Stability against breakup of charges (−2, +2, +2, −1) of masses (5, 2, 2, 1)

Four point charges move in continuous three-dimensional space, with H = Σ pᵢ²/2mᵢ + Σᵢ<ⱼ qᵢqⱼ/rᵢⱼ and ħ = 1. Particles 1 to 4 have charges −2, +2, +2, −1 and masses 5, 2, 2, 1. E is the bottom of the spectrum, at zero total momentum, with identical particles symmetric in space. Labels such as 12 name groups of particles. Is there a bound state, and by how much?

All bounds are rounded outwards (lower ones down, upper ones up), with T and the required −V rounded up. Percentages come from the printed numbers and, except the first trial function's, are rounded down.

By the HVZ theorem the continuum starts at the lowest breakup into two fragments. A trial energy proves binding only against lower bounds on those. A fragment with no attraction counts as 0, and a pair with attraction −g/r and ν = 1/mᵢ + 1/mⱼ has −g²/(2ν). Triples are bounded below by a verified local energy (Barta) or by their pairs. Upper bounds come from Gaussians or from their own breakups. Rounded outwards:
12, 13: g = 4, ν = 0.7, energy [−11.4286, −11.4285]
24, 34: g = 2, ν = 1.5, energy [−1.3334, −1.3333]
123: [−12.0165, −11.9461], at least 4.5% below its pair 12
124, 134: [−11.4504, −11.4285], not shown to be below its pair 12
234: [−1.3356, −1.3333], not shown to be below its pair 24

The breakups, up to symmetry, are:
fragments | their charges | energy
12 + 34 | 0, +1 | [−12.7620, −12.7618]
123 + 4 | +2, −1 | [−12.0165, −11.9461]
124 + 3 | −1, +2 | [−11.4504, −11.4285]
234 + 1 | +3, −2 | [−1.3356, −1.3333]
14 + 23 | −3, +4 | 0
The lowest is 12 + 34.

A first trial function is exp(−Σ aᵢⱼrᵢⱼ²), with a₁₂ = a₁₃ = 3.9, a₂₄ = a₃₄ = 0.26 and the rest zero. Its kinetic energy is (3/2)Σaν ≈ (3/2)(2 × 3.9 × 0.7 + 2 × 0.26 × 1.5) ≈ 9.36. Each ⟨1/r⟩ is √(8/(πΩ)), where Ω is the pair's resistance in a network of conductances aᵢⱼ: Ω₁₂ = Ω₁₃ = 0.2484, Ω₁₄ = 2.051, Ω₂₃ = 0.4808, Ω₂₄ = Ω₃₄ = 2.043. The potential energy is −8 × 3.202 + 2 × 1.114 + 4 × 2.301 − 4 × 1.116 ≈ −18.65. The total, about −9.29, is 27% short of −12.7620.

Sums of such Gaussians, symmetrized and with every aᵢⱼ locally optimized as a random search adds terms, under a growing cap on their widths, give in ball arithmetic the upper bounds U. Margins are relative, and rounded down.
Gaussians | U | margin below −12.7620 | seconds
1 | −11.25 | −11.9% | 0.02
3 | −12.82 | 0.454% | 0.06
8 | −13.23 | 3.66% | 0.2
20 | −13.3611 | 4.69% | 0.7
60 | −13.3886 | 4.90% | 3.3
200 | −13.3905 | 4.92% | 15

U first passes −12.7620 with three Gaussians. The system is bound, by at least 0.628. A separate splitting of H into triples gives E ≥ −14.335, so the binding energy is at most 1.58.

In the last trial state (⟨1/r⟩ is rounded so as to raise the energy, and ⟨r⟩ is uncertified):
pairs | qᵢqⱼ | ⟨1/r⟩ | ⟨r⟩ | ⟨r⟩ of the pair alone
12, 13 | −4 | 3.9183 | 0.469 | 0.263
14 | +2 | 1.1922 | 1.14 | –
23 | +4 | 1.8162 | 0.738 | –
24, 34 | −2 | 1.2706 | 1.12 | 1.13
Its potential energy is thus V ≤ −26.779, and its kinetic energy is found to be T ≤ 17.430/m₁ + 8.9095/m₂ + 8.9095/m₃ + 0.99506/m₄. For other masses the same state, best dilated, gives E ≤ −V²/(4T). That proves binding if it's below each breakup whose fragments don't have opposite charges, since a 1/r tail binds any that do. For example:
change | T | E ≤ | those breakups ≥ | verdict
m₁ × 0.8 | 14.263 | −12.569 | −12.000 (12 + 34) | bound
m₁ × 1.25 | 12.694 | −14.123 | −13.455 (12 + 34) | bound
m₂ × 0.8 | 14.505 | −12.359 | −12.660 (13 + 24) | undecided
m₂ × 1.25 | 12.500 | −14.342 | −14.667 (12 + 34) | undecided
m₄ × 0.8 | 13.640 | −13.143 | −12.572 (12 + 34) | bound
m₄ × 1.25 | 13.192 | −13.589 | −12.968 (12 + 34) | bound
m₂ and m₃ × 0.8 | 15.618 | −11.478 | −10.928 (12 + 34) | bound
m₂ and m₃ × 1.25 | 11.609 | −15.443 | −14.762 (12 + 34) | bound
At the original masses it's enough that −V ≥ 26.146 > √(4 × 13.391 × 12.7620). The repulsions add up to at most 9.650 and can only raise thresholds, so they could all be 6.5% stronger.

Suppose that only one level of the trial state's symmetry lay below ρ = −12.7620, which isn't proved. With the state's variance of 3.46 and ρ − U ≥ 0.628, Temple's inequality would give E ≥ −13.390508 − 3.46/0.628 ≥ −18.91, no better than −14.335. A further calculation, which weights the residual by the inverse kinetic energy (Lehmann and Goerisch), would give −13.39324. Without the hypothesis, this shows only that some level lies between that value and ρ.